A four-state model of the dipole moment μ_z of 2H-isoindole, bounded by hand

2H-Isoindole, C₈H₇N, has the SMILES c1ccc2c[nH]cc2c1, whose order numbers its heavy atoms. It is held planar, with these (y, z) in Å and their images under y → −y: C1 (−0.72, −2.09), C3 (1.43, −0.92), C4 (0.73, 0.32), C5 (1.14, 1.65), N6 (0, 2.42). Hydrogens lie on the outer bisectors, with C–H = 1.09 Å and N–H = 1.01 Å. Take the Coulomb Hamiltonian Ĥ of 8 of its 10 valence π electrons (54 electrons in all are frozen) in 8 orbitals: π₂² π₃² π₄² π₅² of Hartree–Fock (RHF) in 6-31G, and the 4 virtual π combinations closest to the STO-3G space. A is the dipole moment μ_z, Σqz over all charges q, about the centre of nuclear charge (in D).

Keep only the RHF determinant Φ and the normalized parts π₅² → π₆² of ĤΦ, π₄ → π₆ of AΦ and π₄ π₅ → π₆ π₇ of ĤΦ. In that order, rounding defines a finite model. With rows separated by semicolons, the energy above Φ's, in 0.01 Eh, is
H = [0, 6, 0, 8; 6, 49, 2, −1; 0, 2, 34, 1; 8, −1, 1, 70],
and A = 2.526 + 0.1B, with
B = [0, 0, 66, 0; 0, 21, 0, 0; 66, 0, −8, 62; 0, 0, 62, 35].
Enclose ⟨B⟩ in the lowest eigenvector ψ of H, whose eigenvalue is E₀. Bounds are rounded outwards.

The bounds on s² and 2sΔ, and the second proof's energy U, are rounded up before they are used. Widths and the percentage come from the printed numbers.

Without its first row and column, H has Gershgorin discs that start at 49 − 2 − 1 = 46, 34 − 2 − 1 = 31 and 70 − 1 − 1 = 68. By interlacing, its second eigenvalue is at least β = 31. The discs of B give −136 ≤ B ≤ 120. A trial vector with mean energy U and variance σ² is within an angle of ψ whose sine s obeys s² ≤ σ²/(σ² + (β − U)²). If B has mean b and variance Δ² in it, splitting ψ along and across it gives b − 2sΔ − s²(b + 136) ≤ ⟨B⟩ ≤ b + 2sΔ + s²(120 − b).

Φ itself has U = b = 0, σ² = 6² + 8² = 100 and Δ² = 66² = 4356. So s² ≤ 100/(100 + 31²) ≈ 0.0943, 2sΔ ≤ 40.6, and ⟨B⟩ lies in [−54, 52].

First-order perturbation theory gives (1, −6/49, 0/34, −8/70), and 20 times that rounds to v = (20, −2, 0, −2). Then v·v = 408, Hv = (−28, 24, −6, 22) and Bv = (0, −42, 1196, −70), so U = −652/408 ≈ −1.59804, σ² = 1880/408 − U² ≈ 2.0541, b = 224/408 ≈ 0.549 and Δ² = 1437080/408 − b² ≈ 3522. So s² ≤ 2.0541/(2.0541 + 32.598²) ≈ 0.00193, 2sΔ ≤ 5.22, and ⟨B⟩ lies in [−5, 6].

Correcting each entry but the first by its residual over H_ii − U gives (20, −2 − 20.8/50.6, 6/35.6, −2 − 18.8/71.6), and 5 times that rounds to v = (100, −12, 1, −11). Then v·v = 10266, Hv = (−160, 25, −1, 43) and Bv = (66, −252, 5910, −323), so U = −16774/10266 ≈ −1.6339373, σ² = 28075/10266 − U² ≈ 0.065005, b = 19087/10266 ≈ 1.859 and Δ² = 35100289/10266 − b² ≈ 3416. So s² ≤ 0.065005/(0.065005 + 32.634²) ≈ 6.11×10⁻⁵, 2sΔ ≤ 0.914, and ⟨B⟩ lies in [0.9, 2.8].

A second proof needs no gap. If H + λB − L is positive, its mean in ψ gives λ⟨B⟩ ≥ L − E₀ ≥ L − U, with U = −1.63393 from the last v. Each L is just under the lowest eigenvalue of H + λB, found numerically, at the best of 12 round λ of each sign. For λ = 0.002 and L = −1.63148 that matrix is [1.63148, 6, 0.132, 8; 6, 50.67348, 2, −1; 0.132, 2, 35.61548, 1.124; 8, −1, 1.124, 71.70148]. Eliminating from the last row up, exactly but shown rounded, leaves [0.73889, 6.111574, 0.006591; 6.111574, 50.659533, 2.015676; 0.006591, 2.015676, 35.59786], then [0.738889, 6.1112; 6.1112, 50.545399], and finally 0.738889 − 6.1112²/50.545399 ≈ 1×10⁻⁵. All pivots are positive, so ⟨B⟩ ≥ (−1.63148 + 1.63393)/0.002 = 1.225.

For λ = −0.002 and L = −1.63901 that matrix is [1.63901, 6, −0.132, 8; 6, 50.59701, 2, −1; −0.132, 2, 35.65501, 0.876; 8, −1, 0.876, 71.56901]. Eliminating from the last row up, exactly but shown rounded, leaves [0.744768, 6.11178, −0.229919; 6.11178, 50.583037, 2.01224; −0.229919, 2.01224, 35.644288], then [0.743285, 6.12476; 6.12476, 50.46944], and finally 0.743285 − 6.12476²/50.46944 ≈ 1×10⁻⁵. All pivots are positive, so ⟨B⟩ ≤ (−1.63901 + 1.63393)/(−0.002) = 2.54.

The second proof's interval is 1.4 times narrower than the first proof's best. Together they put ⟨B⟩ in [1.225, 2.54], and this model's ⟨A⟩ in [2.6485, 2.78] D. Diagonalization (uncertified) gives E₀ = −1.63485, a second eigenvalue of 33.7 against β = 31, and ⟨B⟩ = 1.884, of whose size the width is 70%. With all ¹A₁ states of these orbitals, ⟨A⟩ would be 2.21; the bounds cover neither the truncation nor the rounding.